Density-matrix bounds for FAlS as F–Al–S bends, (8e, 8o)

The model geometry is linear, with these bond lengths in Å: Al–F 1.65; Al–S 2.00. From there the angle F–Al–S is set to θ = 90°, 105°, 120°, 135°, 150°, 165° and 180°. At each point H is the Coulomb Hamiltonian of 8 electrons in the 8 natural orbitals of a ¹A′ CASSCF/def2-SVP solution, with 15 inner orbitals (12 a′, 3 a″) kept full. This finite model is defined by its integrals in double precision, and its lower bounds say nothing about the continuum.

Orbitals at 165° (Cs labels; main atomic weights; outer means beyond the valence shells):
1 (a′): σ(Al–F); F 2p 78%, F 2s 9%
2 (a′): in-plane π(Al–S); S 3p 83%, Al 3p 14%
3 (a″): π(Al–S); S 3p 83%, Al 3p 15%
4 (a′): σ(Al–S); S 3p 65%, Al 3s 16%
5 (a′): σ*(Al–S); Al 3s 26%, Al 3p 24%, S 3p 23%, non-valence 23%
6 (a″): π*(Al–S); Al 3p 51%, S 3p 14%, non-valence 33%
7 (a′), 8 (a′): partly outer

E(θ) is H's lowest singlet eigenvalue, in millihartree (mEh) from −738.687 hartree. The correlation energy will mean its depth below the restricted Hartree–Fock solution of H that is reached from Φ, the closed-shell determinant of these orbitals with most weight in that state. How do the lower bounds hold up along this path, and do MP2 or coupled cluster fall below them?

Energy bounds are rounded outwards (lower ones down, upper ones up), and MP2, CCSD and CCSD(T) energies towards E. The bounds' gaps, and the percentages that follow, come from the printed numbers.

⟨H⟩ is linear in the one- and two-electron density matrices (the moments), so its minimum under conditions that every state obeys is a lower bound, here certified in interval arithmetic. The minimizing moments are called the optimum. With annihilators a, occupations n = a†a and their total N, ⟨B†B⟩ ≥ 0 for any linear combination B of monomials aa (D), a†a† (Q) or a†a (G). For aaa (T1) or a†aa (T2), the three-electron terms cancel in ⟨B†B + BB†⟩ ≥ 0. The moments are spin-invariant, and obey the sum rules ⟨X(N − 8)⟩ = ⟨XS_z⟩ = 0 for X = 1 or a†a.

Full CI gives the trial state Ψ (¹A′), which is numerically exact, so the gaps below are the lower bounds' own slack.
θ | natural occupations | weight of Φ | correlation energy | E ≤
90° | 1.99 1.98 1.98 1.39 0.61 0.02 0.02 0.01 | 0.68 | 113 | 6.284
105° | 1.99 1.98 1.98 1.79 0.22 0.03 0.02 0.01 | 0.87 | 89.2 | −19.653
120° | 1.99 1.98 1.97 1.91 0.08 0.03 0.02 0.01 | 0.93 | 82.4 | −42.998
135° | 1.99 1.98 1.97 1.94 0.06 0.03 0.02 0.01 | 0.94 | 79.6 | −59.759
150° | 1.99 1.98 1.97 1.95 0.05 0.03 0.03 0.01 | 0.94 | 77.9 | −70.957
165° | 1.99 1.97 1.97 1.96 0.04 0.03 0.03 0.01 | 0.95 | 76.9 | −77.469
180° | 1.99 1.97 1.97 1.96 0.03 0.03 0.03 0.01 | 0.95 | 76.5 | −79.602

Lower bounds, with each gap as a share of the correlation energy:
θ | DQ | DQG | DQG+T1 | DQG+T1+T2
90° | −189.3 (173%) | 0.95 (4.7%) | 4.357 (1.7%) | 6.178 (0.094%)
105° | −250 (258%) | −26.41 (7.6%) | −22.27 (2.9%) | −19.816 (0.18%)
120° | −321 (337%) | −49.37 (7.7%) | −45.18 (2.6%) | −43.206 (0.25%)
135° | −344 (357%) | −65.89 (7.7%) | −61.608 (2.3%) | −59.959 (0.25%)
150° | −358 (368%) | −76.92 (7.7%) | −72.607 (2.1%) | −71.156 (0.26%)
165° | −366 (375%) | −83.35 (7.6%) | −79.014 (2.0%) | −77.673 (0.27%)
180° | −369 (378%) | −85.47 (7.7%) | −81.113 (2.0%) | −79.809 (0.27%)
mean seconds | 0.3 | 0.5 | 1.0 | 7.5

Next is the DQG optimum, uncertified. An eigenvalue is the least value of a condition's mean square over B with coefficients of norm 1 (– if above −10⁻⁵).
θ | DQG gap | largest difference from Ψ's occupations | T1 eigenvalue | T2 eigenvalue | gap closed by T1
90° | 5.334 | 0.016 | −0.0057 | −0.0083 | 64%
105° | 6.757 | 0.018 | −0.0071 | −0.0099 | 61%
120° | 6.372 | 0.012 | −0.0081 | −0.011 | 66%
135° | 6.131 | 0.0094 | −0.0083 | −0.011 | 70%
150° | 5.963 | 0.0075 | −0.0084 | −0.011 | 72%
165° | 5.881 | 0.0074 | −0.0086 | −0.012 | 74%
180° | 5.868 | 0.0079 | −0.0087 | −0.012 | 74%

At 90°, Ψ has the leading weights |22220000⟩ 0.680, |22202000⟩ 0.295, |21120110⟩ 0.0044 (digits are occupations of that point's natural orbitals, in order). The DQG optimum violates T2, for example on orbitals 2 [S 3pπ], 3 [on S], 6 [outer S d] and 7 [outer]. Take B₁ = a†₆↓a₆↑a₃↑ and B₂ = a†₇↓a₆↑a₂↑ (braces are anticommutators).
rounded mean of | Ψ | DQG
{B₁†, B₁} = n₃↑n₆↑(1−n₆↓) + (1−n₃↑)(1−n₆↑)n₆↓ = n₆↓ + n₃↑n₆↑ − n₃↑n₆↓ − n₆↑n₆↓ | 0.0026 | 0.0022
{B₂†, B₂} = n₂↑n₆↑(1−n₇↓) + (1−n₂↑)(1−n₆↑)n₇↓ | 0.0038 | 0.0017
{B₁†, B₂} = −[n₆↑ + (1−n₆↑)]a†₃↑a†₇↓a₆↓a₂↑ = −a†₃↑a†₇↓a₆↓a₂↑ | 0.0026 | 0.0037
In the last column the cross term's size exceeds the Cauchy–Schwarz limit √(0.0022×0.0017) = 0.0019. For B = B₁ − B₂, ⟨B†B + BB†⟩ = 0.0022 + 0.0017 − 2×0.0037 = −0.0035, against 0.0012 in Ψ. Alone, this 2×2 block, the better of two tried, gives E ≥ 1.20, closing 4.7% of the gap.

At 105°, where the DQG gap is largest in mEh, Ψ has the leading weights |22220000⟩ 0.868, |22202000⟩ 0.10, |22111100⟩ 0.0055. The DQG optimum violates T1, for example on orbitals 1 [σ(Al–F)], 5 [in-plane π*(Al–S)] and 7, 8 [partly outer]. Take B₁ = a₇↑a₅↑a₁↑ and B₂ = a₈↑a₅↑a₁↑.
rounded mean of | Ψ | DQG
{B₁†, B₁} = n₁↑n₅↑n₇↑ + (1−n₁↑)(1−n₅↑)(1−n₇↑) = 1 − n₁↑ − n₅↑ − n₇↑ + n₁↑n₅↑ + n₁↑n₇↑ + n₅↑n₇↑ | 0.0056 | 0.0043
{B₂†, B₂} = n₁↑n₅↑n₈↑ + (1−n₁↑)(1−n₅↑)(1−n₈↑) | 0.0013 | −0.0003
{B₁†, B₂} = [n₁↑n₅↑ − (1−n₁↑)(1−n₅↑)]a†₇↑a₈↑ = −(1 − n₁↑ − n₅↑)a†₇↑a₈↑ | −0.0025 | −0.0033
The last column's −0.0003 for B₂ is already impossible, and the cross term makes it worse. For B = B₁ + B₂, ⟨B†B + BB†⟩ = 0.0043 − 0.0003 − 2×0.0033 = −0.0026, against 0.0019 in Ψ. Alone, this 2×2 block gives E ≥ −26.29, closing 1.8% of the gap.

That optimum also violates T2, for example on orbitals 2 [on S], 3 [S 3pπ] and 6, 7 [partly outer]. Take B₁ = a†₆↓a₆↑a₂↓ and B₂ = a†₇↑a₆↑a₃↑.
rounded mean of | Ψ | DQG
{B₁†, B₁} = n₂↓n₆↑(1−n₆↓) + (1−n₂↓)(1−n₆↑)n₆↓ = n₆↓ + n₂↓n₆↑ − n₂↓n₆↓ − n₆↑n₆↓ | 0.0066 | 0.0058
{B₂†, B₂} = n₃↑n₆↑(1−n₇↑) + (1−n₃↑)(1−n₆↑)n₇↑ | 0.0034 | −0.0002
{B₁†, B₂} = −[n₆↑ + (1−n₆↑)]a†₂↓a†₇↑a₆↓a₃↑ = −a†₂↓a†₇↑a₆↓a₃↑ | −0.0026 | −0.0039
The last column's −0.0002 for B₂ is already impossible, and the cross term makes it worse. For B = B₁ + 2B₂, ⟨B†B + BB†⟩ = 0.0058 − 4×0.0002 − 4×0.0039 = −0.0106, against 0.0098 in Ψ. Alone, this 2×2 block gives E ≥ −26.31, closing 1.5% of the gap.

At 165°, Ψ has the leading weights |22220000⟩ 0.947, |22202000⟩ 0.0073, |22111100⟩ 0.0072. The DQG optimum violates T2, for example on orbitals 3 [π(Al–S)], 4 [σ(Al–S)], 5 [σ*(Al–S)] and 6 [π*(Al–S)]. Take B₁ = a†₆↓a₆↑a₄↑ and B₂ = a†₅↓a₆↑a₃↑.
rounded mean of | Ψ | DQG
{B₁†, B₁} = n₄↑n₆↑(1−n₆↓) + (1−n₄↑)(1−n₆↑)n₆↓ = n₆↓ + n₄↑n₆↑ − n₄↑n₆↓ − n₆↑n₆↓ | 0.0088 | 0.0073
{B₂†, B₂} = n₃↑(1−n₅↓)n₆↑ + (1−n₃↑)n₅↓(1−n₆↑) | 0.0034 | −0.0004
{B₁†, B₂} = −[n₆↑ + (1−n₆↑)]a†₄↑a†₅↓a₆↓a₃↑ = −a†₄↑a†₅↓a₆↓a₃↑ | −0.0031 | −0.0044
The last column's −0.0004 for B₂ is already impossible, and the cross term makes it worse. For B = B₁ + 2B₂, ⟨B†B + BB†⟩ = 0.0073 − 4×0.0004 − 4×0.0044 = −0.0119, against 0.0100 in Ψ. Alone, this 2×2 block gives E ≥ −83.27, closing 1.4% of the gap.

That optimum also violates T1, for example on orbitals 3 [π(Al–S)], 4 [σ(Al–S)] and 6 [π*(Al–S)]. Take B₁ = a₆↑a₄↓a₄↑ and B₂ = a₆↑a₃↓a₃↑.
rounded mean of | Ψ | DQG
{B₁†, B₁} = n₄↑n₄↓n₆↑ + (1−n₄↑)(1−n₄↓)(1−n₆↑) = 1 − n₄↑ − n₄↓ − n₆↑ + n₄↑n₄↓ + n₄↑n₆↑ + n₄↓n₆↑ | 0.0178 | 0.0176
{B₂†, B₂} = n₃↑n₃↓n₆↑ + (1−n₃↑)(1−n₃↓)(1−n₆↑) | 0.0035 | −0.0004
{B₁†, B₂} = [n₆↑ + (1−n₆↑)]a†₄↑a†₄↓a₃↓a₃↑ = a†₄↑a†₄↓a₃↓a₃↑ | 0.0056 | 0.0059
The last column's −0.0004 for B₂ is already impossible, and the cross term makes it worse. For B = B₁ − 2B₂, ⟨B†B + BB†⟩ = 0.0176 − 4×0.0004 − 4×0.0059 = −0.0076, against 0.0094 in Ψ. Alone, this 2×2 block gives E ≥ −83.28, closing 1.2% of the gap.

MP2, CCSD (iterated from the CISD amplitudes) and CCSD(T) are floating-point values for the same H, on the restricted Hartree–Fock solution that Φ relaxes to. A value below a lower bound is marked with the first rung that shows it. Unmarked values lie above E.
θ | HOMO–LUMO gap (hartree) | MP2 | CCSD | CCSD(T)
90° | 0.25 | 55.4 | 7.31 | 5.45 < DQG+T1+T2
105° | 0.31 | 4.5 | −18.90 | −19.31
120° | 0.42 | −29.4 | −41.99 | −42.53
135° | 0.50 | −47.9 | −58.94 | −59.35
150° | 0.56 | −59.9 | −70.27 | −70.59
165° | 0.62 | −66.7 | −76.86 | −77.13
180° | 0.66 | −69.0 | −79.01 | −79.27
CCSD(T) is below this H's exact energy at 90°, by at least 6.178 − 5.45 = 0.728 mEh (0.64% of the correlation energy).

One point's lower bound and another's upper bound enclose E(90°) − E(180°), which the trial energies put at 85.886.
conditions | at least | at most | width over that
DQG | 0.95 − (−79.602) = 80.552 | 6.284 − (−85.47) = 91.754 | 13%
DQG+T1 | 4.357 − (−79.602) = 83.959 | 6.284 − (−81.113) = 87.397 | 4.0%
DQG+T1+T2 | 6.178 − (−79.602) = 85.78 | 6.284 − (−79.809) = 86.093 | 0.36%
DQG+T1 proves that 180° is the lowest of these points in this orbital space, whereas DQG cannot rule out 165°.